Bounds on the magnetization of the t–J model on the two-leg ladder at n = 2/3

Spin-½ electrons move on an infinite one-dimensional lattice with sites A and B in each cell, and the operators c are projected so that no site is doubly occupied. Each cell's bonds, with the far end's cell offset in brackets, are of two types:
  α (legs): A–A(1), B–B(1), with t = 1, J = 0.4
  β (rungs): A–B, with t = 0.7, J = 0.2
Each site has three bonds.

  H = Σ_bonds [−t T_ij + J(S_i·S_j − (1/4) n_i n_j)],

with T_ij = Σ_σ (c†_iσ c_jσ + h.c.), n_i = n_i↑ + n_i↓ and S_i the spin at i. There are n = 2/3 electrons per site, or 4/3 per cell. Let m be twice the total Sᶻ per site, and e(m) the lowest energy per site at that m. How large can m be in a ground state, with and without a field term −b m?

Bounds are rounded outwards (lower ones down, upper ones up), the lines' intercepts down and trial values Φ up. Percentages come from the printed numbers, and the percentage of saturation is rounded up.

Lower bounds come from Anderson's argument. In a symmetry-averaged state equivalent terms have equal means, so one cell of H − μ Σ n_i − 2bSᶻ has the same mean as any cluster operator h with the same total coefficient for each type of term. That mean is at least the lowest level of h over all particle numbers. All sites are equivalent. The coefficients are optimized on the sites A0 B0 A1 B1 A2, and then on A0 B0 A1 B1 A2 B2 A3 B3 A4 B4, there with T_ij and S_i·S_j allowed on further pairs, in 14 s a point. Sites are named by position, so B1 is site B of cell 1. Upper bounds are from matrix-product states of bond dimension up to 56. The gap between the two is given relative to the energy 0.660 that the lowest trial state gains over uncorrelated sites, filled at random. These have energy −0.056.

At m = 1/6, with sites numbered from 1 as listed, the coefficients on five sites, at μ = 1.05 and b = 0.08, round to
  h = −0.9 T_13 − 0.62 T_24 − 0.48 T_35 − 0.3 T_12 − 0.4 T_34 + 0.33 S_1·S_3 + 0.09 S_2·S_4 + 0.38 S_3·S_5 − 0.03 S_1·S_2 + 0.23 S_3·S_4 − 0.11 n_1 n_3 − 0.32 n_2 n_4 + 0.23 n_3 n_5 − 0.04 n_1 n_2 − 0.01 n_3 n_4 − 0.46 n_1 − 0.23 n_2 − 0.88 n_3 − 0.24 n_4 − 0.29 n_5 − 0.12 Sᶻ_1 + 0.02 Sᶻ_2 − 0.18 Sᶻ_3 + 0.01 Sᶻ_4 − 0.05 Sᶻ_5.
With 0, 1, 2, … electrons the lowest levels are about 0.00, −1.89, −2.84, −3.122, −3.123, −2.83. The proved minimum gives e ≥ [−3.1232 + 1.05 × 4/3 + 0.08 × 1/3]/2 ≥ −0.849. A separate certificate, not shown, has less rounded coefficients, and its own minimum over all particle numbers gives −0.848.

At m = 5/9, the coefficients on five sites, at μ = 0.72 and b = 0.33, round to
  h = −0.81 T_13 − 0.23 T_24 − 0.96 T_35 − 0.27 T_12 − 0.43 T_34 + 0.41 S_1·S_3 + 0.23 S_2·S_4 + 0.16 S_3·S_5 − 0.01 S_1·S_2 + 0.21 S_3·S_4 + 0.03 n_1 n_3 − 0.03 n_2 n_4 − 0.2 n_3 n_5 − 0.04 n_1 n_2 − 0.01 n_3 n_4 − 0.15 n_1 − 0.08 n_2 − 0.93 n_3 − 0.01 n_4 − 0.27 n_5 − 0.36 Sᶻ_1 − 0.16 Sᶻ_2 − 0.42 Sᶻ_3 − 0.3 Sᶻ_4 − 0.08 Sᶻ_5.
The levels are about 0.00, −2.12, −2.62, −2.823, −2.821, −2.28. The proved minimum gives e ≥ [−2.8229 + 0.72 × 4/3 + 0.33 × 10/9]/2 ≥ −0.749. A separate certificate with less rounded coefficients gives −0.748.

The table's other lower bounds, including all those on 10 sites, come from separate certificates that are not shown. Unless stated otherwise, what follows uses the better lower bound in each row. Full polarization is m = 2/3. Each certificate holds at every m, as a line of slope b below e(m).
m | lower bound, 5 sites | lower bound, 10 sites | upper bound | gap | the better bound's line
0 | −0.855 | −0.753 | −0.716 | 5.6% | −0.753
1/6 | −0.848 | −0.745 | −0.707 | 5.8% | −0.758 + 0.073m
1/3 | −0.815 | −0.726 | −0.693 | 5.0% | −0.79 + 0.191m
4/9 | −0.783 | −0.700 | −0.667 | 5.0% | −0.83 + 0.292m
1/2 | −0.766 | −0.683 | −0.651 | 4.8% | −0.837 + 0.308m
5/9 | −0.748 | −0.665 | −0.630 | 5.3% | −0.853 + 0.338m
2/3 | −0.707 | −0.626 | −0.596 | 4.5% | –
At full polarization any large enough b will do, so no line is listed.

Without a field, no line may lie above a trial energy at the ground state's m. Here the state with m = 0 reaches −0.716, so m ≤ (−0.716 + 0.790)/0.191 ≤ 0.39. That is 59% of saturation at most. By convexity and spin reversal e(0) is the minimum, so full polarization costs at least −0.626 + 0.716 = 0.09 and at most −0.596 + 0.753 = 0.157 per site. To beat the state with m = 1/3, saturation needs b ≥ (−0.626 + 0.693)/(1/3) ≥ 0.201.

In a field, m minimizes e − bm. A line a + sm and a trial value Φ of e − bm then require a + (s − b)m ≤ Φ.
  At b = 0.06 the state with m = 1/6 reaches −0.717, so m ≤ (−0.717 + 0.837)/(0.308 − 0.06) ≤ 0.49.
  At b = 0.14 the state with m = 1/3 reaches −0.739, so m ≤ (−0.739 + 0.853)/(0.338 − 0.14) ≤ 0.58.
  At b = 0.2 the state with m = 1/3 reaches −0.759, so m ≥ (−0.759 + 0.753)/(0 − 0.2) ≥ 0.03.
  At b = 0.28 the state with m = 4/9 reaches −0.791, so m ≥ (−0.791 + 0.758)/(0.073 − 0.28) ≥ 0.15.

Convexity also brackets the field that holds a given m between chords (lower limits under 0.01 are left out):
  m = 1/6: b ≤ (−0.667 + 0.745)/(5/18) ≤ 0.29
  m = 1/3: b ≤ (−0.596 + 0.726)/(1/3) ≤ 0.39
  m = 4/9: b ≥ (−0.700 + 0.716)/(4/9) ≥ 0.03 and b ≤ (−0.596 + 0.700)/(2/9) ≤ 0.47
  m = 1/2: b ≥ (−0.683 + 0.707)/(1/3) ≥ 0.07 and b ≤ (−0.596 + 0.683)/(1/6) ≤ 0.53
  m = 5/9: b ≥ (−0.665 + 0.693)/(2/9) ≥ 0.12 and b ≤ (−0.596 + 0.665)/(1/9) ≤ 0.63